Sharing out the kinetic energy in He₃H₂⁷⁺ as a piece of the face-centred cubic lattice

Nuclei 1–5, of charges 2, 1, 1, 2, 2, are fixed at (0,1,1), (0,2,0), (1,0,1), (2,1,1) and (3,2,1), in units of 0.6/√2. An electron in ℝ³, at distances r₁, …, r₅ from them, has H = −½Δ − 2/r₁ − 1/r₂ − 1/r₃ − 2/r₄ − 2/r₅ in atomic units. How well do fragments of fewer than 5 nuclei bound its ground energy E from below?

Bounds are rounded outwards (lower ones down, upper ones up). Gaps, and the percentages of them closed, come from the printed bounds.

The point group is C₁, and no two sites are equivalent. The distances are
site | to 1 | to 2 | to 3 | to 4 | to 5
1 | 0 | 0.6 | 0.6 | 0.849 | 1.34
2 | 0.6 | 0 | 1.04 | 1.04 | 1.34
3 | 0.6 | 1.04 | 0 | 0.6 | 1.2
4 | 0.849 | 1.04 | 0.6 | 0 | 0.6
5 | 1.34 | 1.34 | 1.2 | 0.6 | 0

If H is an average of Hamiltonians with charges on fewer sites, E is at least the average of their ground energies, since H's ground state is a trial state for each of these fragments. Single atoms do best with charge 8 each and the weights 1/4, 1/8, 1/8, 1/4 and 1/4, which gives E ≥ −32. For more sites, a search with linear programs picks weights, and charges in steps of 0.5. Beyond pairs it skips some sets of sites, favouring the most spread out. Pairs are certified in spheroidal coordinates, larger fragments by Birman–Schwinger.

With nearest-neighbour pairs:
−½Δ − 4/r₁ − 4/r₂ (sites 0.6 apart) ≥ −16.22, weight 1/4
−½Δ − 4/r₁ − 4/r₃ (sites 0.6 apart) ≥ −16.22, weight 1/4
−½Δ − 4/r₄ − 4/r₅ (sites 0.6 apart) ≥ −16.22, weight 1/2
The charges add up: (1/4)(4) + (1/4)(4) = 2 on {1}; (1/4)(4) = 1 on {2}; (1/4)(4) = 1 on {3}; (1/2)(4) = 2 on {4}; (1/2)(4) = 2 on {5}. So E ≥ −(1/4)(16.22) − (1/4)(16.22) − (1/2)(16.22) ≥ −16.22.

With all pairs:
−½Δ − 4/r₁ − 4/r₄ (sites 0.849 apart) ≥ −13.75, weight 1/4
−½Δ − 4/r₁ − 4/r₅ (sites 1.34 apart) ≥ −11.29, weight 1/4
−½Δ − 4/r₂ − 4/r₄ (sites 1.04 apart) ≥ −12.53, weight 1/4
−½Δ − 4/r₃ − 4/r₅ (sites 1.2 apart) ≥ −11.79, weight 1/4
The charges add up: (1/4)(4) + (1/4)(4) = 2 on {1}; (1/4)(4) = 1 on {2}; (1/4)(4) = 1 on {3}; (1/4)(4) + (1/4)(4) = 2 on {4}; (1/4)(4) + (1/4)(4) = 2 on {5}. So E ≥ −(1/4)(13.75) − (1/4)(11.29) − (1/4)(12.53) − (1/4)(11.79) ≥ −12.34.

With triples:
−½Δ − 3/r₁ − 2.5/r₄ − 2/r₅ (sites 0.849, 1.34, 0.6 apart) ≥ −10.22, weight 2/3
−½Δ − 3/r₂ − 2.5/r₃ − 2.5/r₄ (sites 1.04, 1.04, 0.6 apart) ≥ −11.10, weight 2/15
−½Δ − 3/r₂ − 3/r₃ − 3/r₅ (sites 1.04, 1.34, 1.2 apart) ≥ −10.76, weight 1/15
−½Δ − 3/r₂ − 3.5/r₃ − 3.5/r₅ ≥ −12.55, weight 2/15
The charges add up: (2/3)(3) = 2 on {1}; (2/15)(3) + (1/15)(3) + (2/15)(3) = 1 on {2}; (2/15)(2.5) + (1/15)(3) + (2/15)(3.5) = 1 on {3}; (2/3)(2.5) + (2/15)(2.5) = 2 on {4}; (2/3)(2) + (1/15)(3) + (2/15)(3.5) = 2 on {5}. So E ≥ −(2/3)(10.22) − (2/15)(11.10) − (1/15)(10.76) − (2/15)(12.55) ≥ −10.69.

With quadruples:
−½Δ − 2/r₁ − 1.5/r₂ − 2/r₄ − 1.5/r₅ (sites 0.6, 0.849, 1.34, 1.04, 1.34, 0.6 apart) ≥ −8.53, weight 1/20
−½Δ − 2.5/r₁ − 1.5/r₂ − 2.5/r₄ − 2/r₅ ≥ −11.19, weight 7/20
−½Δ − 2/r₁ − 1.5/r₃ − 1.5/r₄ − 2/r₅ (sites 0.6, 0.849, 1.34, 0.6, 1.2, 0.6 apart) ≥ −8.77, weight 1/5
−½Δ − 2.5/r₁ − 1.5/r₃ − 2/r₄ − 2/r₅ ≥ −10.74, weight 1/4
−½Δ − 2.5/r₂ − 2/r₃ − 1.5/r₄ − 2/r₅ (sites 1.04, 1.04, 1.34, 0.6, 1.2, 0.6 apart) ≥ −9.58, weight 1/10
−½Δ − 3/r₂ − 2.5/r₃ − 1.5/r₄ − 2.5/r₅ ≥ −11.86, weight 1/20
The charges add up: (1/20)(2) + (7/20)(2.5) + (1/5)(2) + (1/4)(2.5) = 2 on {1}; (1/20)(1.5) + (7/20)(1.5) + (1/10)(2.5) + (1/20)(3) = 1 on {2}; (1/5)(1.5) + (1/4)(1.5) + (1/10)(2) + (1/20)(2.5) = 1 on {3}; (1/20)(2) + (7/20)(2.5) + (1/5)(1.5) + (1/4)(2) + (1/10)(1.5) + (1/20)(1.5) = 2 on {4}; (1/20)(1.5) + (7/20)(2) + (1/5)(2) + (1/4)(2) + (1/10)(2) + (1/20)(2.5) = 2 on {5}. So E ≥ −(1/20)(8.53) − (7/20)(11.19) − (1/5)(8.77) − (1/4)(10.74) − (1/10)(9.58) − (1/20)(11.86) ≥ −10.34.

All 5 nuclei together, with 8 Sturmian shells each, give −10.139 ≤ E ≤ −10.107 in 1.5 s. Gaps are measured from −10.107.
fragments | site sets tried | lower | gap/(−E) | previous gap closed | added time
atoms | 5 | −32 | 217% | – | –
nearest-neighbour pairs | 4 | −16.22 | 60% | 72% | 0.1 s
all pairs | 10 | −12.34 | 22% | 63% | 0.3 s
triples | 6 | −10.69 | 5.8% | 74% | 24 s
quadruples | 4 | −10.34 | 2.3% | 60% | 24 s

By weight, the chosen pairs are 1.11 apart, against 0.921 over all 10 pairs. Searching again without one pair takes −12.34 to −12.84 for {1,4}, −12.84 for {3,5}, −12.65 for {1,5} and −12.65 for {2,4}. The pair bound lets each fragment choose its own state, with these uncertified moments:
state | ⟨−½Δ⟩ | ⟨1/r⟩ at 1 | ⟨1/r⟩ at 2 | ⟨1/r⟩ at 3 | ⟨1/r⟩ at 4 | ⟨1/r⟩ at 5
{1,4}, charges 4, 4 | 7.25 | 2.62 | – | – | 2.62 | –
{1,5}, charges 4, 4 | 7.16 | 2.30 | – | – | – | 2.30
{2,4}, charges 4, 4 | 6.99 | – | 2.44 | – | 2.44 | –
{3,5}, charges 4, 4 | 7.03 | – | – | 2.35 | – | 2.35
all 5 | 3.5 | 1.63 | 1.19 | 1.68 | 2.29 | 1.45
On average they pay 7.11 of kinetic energy for 19.5 of attraction, where the real state pays 3.5 for 13.6.